32 bosons on Haldane's sphere at 2l = 14 with softened Coulomb repulsion

N = 32 bosons share the 15 orbitals of one Landau level on a sphere, a finite shell with l = 7. That is the value 2l = (1/2) N − 2 of the Read–Rezayi ν = 2 state. With n_m the number of pairs of angular momentum 2l − m (m even), and Haldane's pseudopotentials V_m as coefficients,
H = 0.5698 n₀ + 0.3389 n₂ + 0.2667 n₄ + 0.2321 n₆ + 0.2125 n₈ + 0.2009 n₁₀ + 0.1944 n₁₂ + 0.1919 n₁₄.
These are the rounded values for 1/√(r² + 1) (in units of e²/εℓ) in the n = 0 Landau level, with r the chord in magnetic lengths ℓ and radius √7. There is no neutralizing background. Bound the ground-state energy E.

Bounds are rounded outwards (lower ones down, upper ones up), and the certificate's constant down. Gaps come from the printed numbers.

The 8 numbers n_m ≥ 0 sum to 496. Spread evenly over the pair states they give 166.48, the mean energy of all 2.4×10¹¹ states. The occupations 4 0 0 0 12 0 0 0 0 0 12 0 0 0 4 of the L_z orbitals give E ≤ 154.06. An unrestricted condensate (0.2 s) gives E ≤ 155.59. Gaps to the best upper bound are given as shares of the 12.42 gained below that mean.

Minimizing ⟨H⟩ over mean n_m, under conditions that every state obeys, bounds E from below. The rank-k density multipole has the square G_k = 32 + 2 Σ R_k(m) n_m ≥ 0, where the 6j symbol in R_k(m) = 15(−1)^m{7 7 14−m; 7 7 k} makes it a polynomial in x = (14 − m)(15 − m)/112 − 1: R₁ = x, R₂ = (336 x² + 3 x − 112)/221.
With G₁ alone, the minimum 131.55 has n₄ ≈ 474.95 and n₆ = 400/19, where R₁ ≈ −0.018, −0.357 and G₁ = 0. Dually, with rounded multipliers, every V_m ≥ 0.2685 + 0.1020 R₁, and Σ R_k n_m ≥ −16, so E ≥ 496·0.2685 − 16·0.1020 ≥ 131.54.
With G₁ and G₂ alone, the minimum 142.29 has n₂ ≈ 257.88, n₄ ≈ 123.01 and n₁₄ ≈ 115.11, where R₂ ≈ −0.267, −0.507, 1.000 and G₁ = G₂ = 0. Dually, again with rounded multipliers, every V_m ≥ 0.2931 + 0.1483 R₁ + 0.0470 R₂, so E ≥ 496·0.2931 − 16·0.1953 ≥ 142.25.
With G₁, …, G₃ alone, the minimum 148.59 has n₀ ≈ 38.65, n₂ ≈ 233.10, n₈ ≈ 217.95 and n₁₀ ≈ 6.30, where R₃ ≈ 0.446, −0.461, 0.345, −0.137 and G₁ = G₂ = G₃ = 0.
With G₁, …, G₄ alone, the minimum 149.89 has n₀ ≈ 52.05, n₂ ≈ 189.51, n₆ ≈ 138.67, n₈ ≈ 78.12 and n₁₄ ≈ 37.65, where R₄ ≈ 0.258, −0.180, 0.004, −0.431, 1.000 and G₁ = G₂ = G₃ = G₄ = 0.
Each row gives the bound, and the multipole that its minimum violates most, both from unrounded n_m.
conditions | E ≥ | gap | worst multipole | time
G_k, k ≤ 1 | 131.55 | 181% | G₂ = −463 | <1 ms
G_k, k ≤ 2 | 142.29 | 95% | G₃ = −435 | <1 ms
G_k, k ≤ 3 | 148.59 | 44% | G₄ = −222 | <1 ms
G_k, k ≤ 4 | 149.89 | 34% | G₉ = −41 | <1 ms
G_k, k ≤ 5 | 149.91 | 33% | all ≥ 0 | <1 ms
Onsager's choice, subtracting the potential's own multipole expansion, gives 149.59 (gap 36%).

A rounded certificate for the full linear program subtracts
0.0947 G₁ + 0.05 G₂ + 0.022 G₃ + 0.007 G₄ + 0.0011 G₅
from H, leaving the constant −5.59360 and pair energies ≥ 0.31347. So E ≥ 496·0.31347 − 5.59360 ≥ 149.88. The best trial state's excess of 4.18 over that sits, by unrounded values, in G₁ (48%), G₂ (30%), G₃ (12%) and G₄ (6%), with the other 4% in smaller terms. The unrounded certificate, which isn't printed, proves the stronger 149.91.

In all, 149.91 ≤ E ≤ 154.06, with the lower bound from the unrounded certificate.

The mean n_m at each optimum, and the structure factor from all the unrounded n_m (uncertified):
m | x | spread evenly | linear program | best trial
0 | 0.88 | 119.87 | 52.40 | 71.15
2 | 0.39 | 103.33 | 187.95 | 154.16
4 | −0.02 | 86.80 | 0 | 51.87
6 | −0.36 | 70.27 | 150.13 | 88.69
8 | −0.63 | 53.73 | 56.31 | 85.33
10 | −0.82 | 37.20 | 0 | 9.80
12 | −0.95 | 20.67 | 43.43 | 13.66
14 | −1.00 | 4.13 | 5.78 | 21.33
G_k/32 for k = 1, …, 12, linear program: 0, 0, 0, 0, 0, 8.72, 6.41, 1.40, 1.47, 1.12, 5.29, 4.04.
Best trial: 0.66, 0.78, 0.74, 1.07, 1.40, 7.12, 2.39, 4.41, 1.77, 2.66, 2.18, 5.41.

Adding ⟨H⟩ ≤ 154.06 and extremizing each quantity proves that every ground state has 52.40 ≤ ⟨n₀⟩ ≤ 93.95, 31.38 ≤ ⟨n₂⟩ ≤ 196.95, ⟨G₆⟩ ≤ 328.29 and G₁ ≤ 43.8. As L(L + 1) = 56 G₁, its angular momentum is L ≤ 49, out of a possible 224.